Diffusion coefficient of an exclusion process whose hops depend on four neighbours

Each site of an infinite chain is empty (0) or holds a particle (1). Strings of adjacent sites change at these rates:
001000 ⇌ 000100: 5 both ways
001001 ⇌ 000101: 1 both ways
001010 ⇌ 000110: 1 both ways
001011 ⇌ 000111: 3 both ways
011000 ⇌ 010100: 1 both ways
011001 ⇌ 010101: 3 both ways
011010 ⇌ 010110: 3 both ways
011011 ⇌ 010111: 1 both ways
101000 ⇌ 100100: 1 both ways
101001 ⇌ 100101: 2 both ways
101010 ⇌ 100110: 3 both ways
101011 ⇌ 100111: 1 both ways
111000 ⇌ 110100: 3 both ways
111001 ⇌ 110101: 1 both ways
111010 ⇌ 110110: 1 both ways
111011 ⇌ 110111: 1 both ways
In equilibrium the sites are independent, and 0, 1 have probabilities 1/4, 3/4. Particles are conserved, so there is no gap: if nothing else is conserved, hydrodynamics predicts that a wave of small wave number k relaxes at the rate Dk². Bound the Green–Kubo coefficient D.

Bounds are rounded outwards (lower ones down, upper ones up). Percentages come from the printed bounds, and the one after “at least” is rounded down.

The density is 3/4, and the particle number's variance per site is χ = 3/16. By the Varadhan–Spohn formula, Dχ is the infimum of ΣPc(d + δG)². The sum is over the forward moves, of probability P, rate c and particle displacement d, and δG is the change in any weighted count G of local patterns. G = 0 gives Dχ ≤ (3/4096)(5) + (9/4096) + (9/4096) + (27/4096)(3) + (9/4096) + (27/4096)(3) + (27/4096)(3) + (81/4096) + (9/4096) + (27/4096)(2) + (27/4096)(3) + (81/4096) + (27/4096)(3) + (81/4096) + (81/4096) + (243/4096) = 1077/4096, so D ≤ 359/256.

Upper bounds. Let N count a pattern, with * for any site. Scaling one count optimally removes b²/A, where b = ΣPc·d·δG and A = ΣPc·δG². For G = N(1*11) − N(11*1), the flux Pc, in units of 1/65536, splits by (d, δG) as (1, −1): 3942, (1, 0): 10563, (1, 1): 2160, (1, 2): 567. The distinct gains from a pattern of up to 5 sites that contains no 0, alone or less its mirror image:
G | b | A | D ≤
N(1*11) | −81/16384 | 189/2048 | 1.401
N(1**11) | 81/65536 | 1755/8192 | 1.403
N(1*111) | −81/65536 | 0.1026 | 1.403
N(1*11) − N(11*1) | −81/8192 | 0.1277 | 1.399
N(1**11) − N(11**1) | 81/32768 | 0.09677 | 1.403
N(1*111) − N(111*1) | −81/32768 | 0.1129 | 1.403
Together, N(1*11) − N(11*1), N(1*111) − N(111*1) and N(1**11) − N(11**1) have A = [[0.127716,0.0809555,−0.0187454], [0.0809555,0.112936,0.0511379], [−0.0187454,0.0511379,0.0967655]] and b = (−81/8192, −81/32768, 81/32768). The weights −A⁻¹b = (0.193, −0.161, 0.0968) remove b·A⁻¹b, and give D ≤ 1.396.

Lower bounds. Take other reversible rates a, of either sign, on the same moves, such that forward minus backward rates in a window equal h(window less its last site) − h(window less its first). Then ΣPa·δG = 0 for every G, and Cauchy–Schwarz gives Dχ ≥ (ΣPad)²/Σ(Pa²/c).
With each rule padded to 6 sites, take a = 7 for 001000→000100, 6 for 001001→000101, 6 for 001010→000110, 5 for 001011→000111, 6 for 011000→010100, 5 for 011001→010101, 5 for 011010→010110, 4 for 011011→010111, 6 for 101000→100100, 5 for 101001→100101, 5 for 101010→100110, 4 for 101011→100111, 5 for 111000→110100, 4 for 111001→110101, 4 for 111010→110110, 3 for 111011→110111. Then h = 7[**1**] − [**1*1] − [**11*] + [*1**1] − [*11**] + [1**1*] − [1*1**], where brackets test a pattern. So Dχ ≥ (3/4)²/(101589/40960), and D ≥ 1.209.

Optimizing over all patterns, or all such rates, within a window:
sites | independent choices of a | D ≥ | D ≤ | seconds
2 | – | – | 1.403 | 0.01
3 | – | – | 1.403 | <0.01
4 | – | – | 1.399 | <0.01
5 | – | – | 1.396 | 0.01
6 | 4 | 1.210 | 1.317 | 0.05
7 | – | – | 1.312 | 0.2
8 | 10 | 1.218 | 1.311 | 0.6
10 | 32 | 1.250 | – | 1

So 1.250 ≤ D ≤ 1.311, a width of 4.7% of the upper bound. The uncorrelated estimate G = 0 is too high by at least 6.9%. With the same rates at other densities (a on 8 sites, G on 7):
density | bound from G = 0 | D ≥ | D ≤
1/4 | 2.653 | 2.077 | 2.364
1/2 | 1.938 | 1.453 | 1.699
9/10 | 1.090 | 1.054 | 1.069
27/28 | 1.014 | 1.008 | 1.010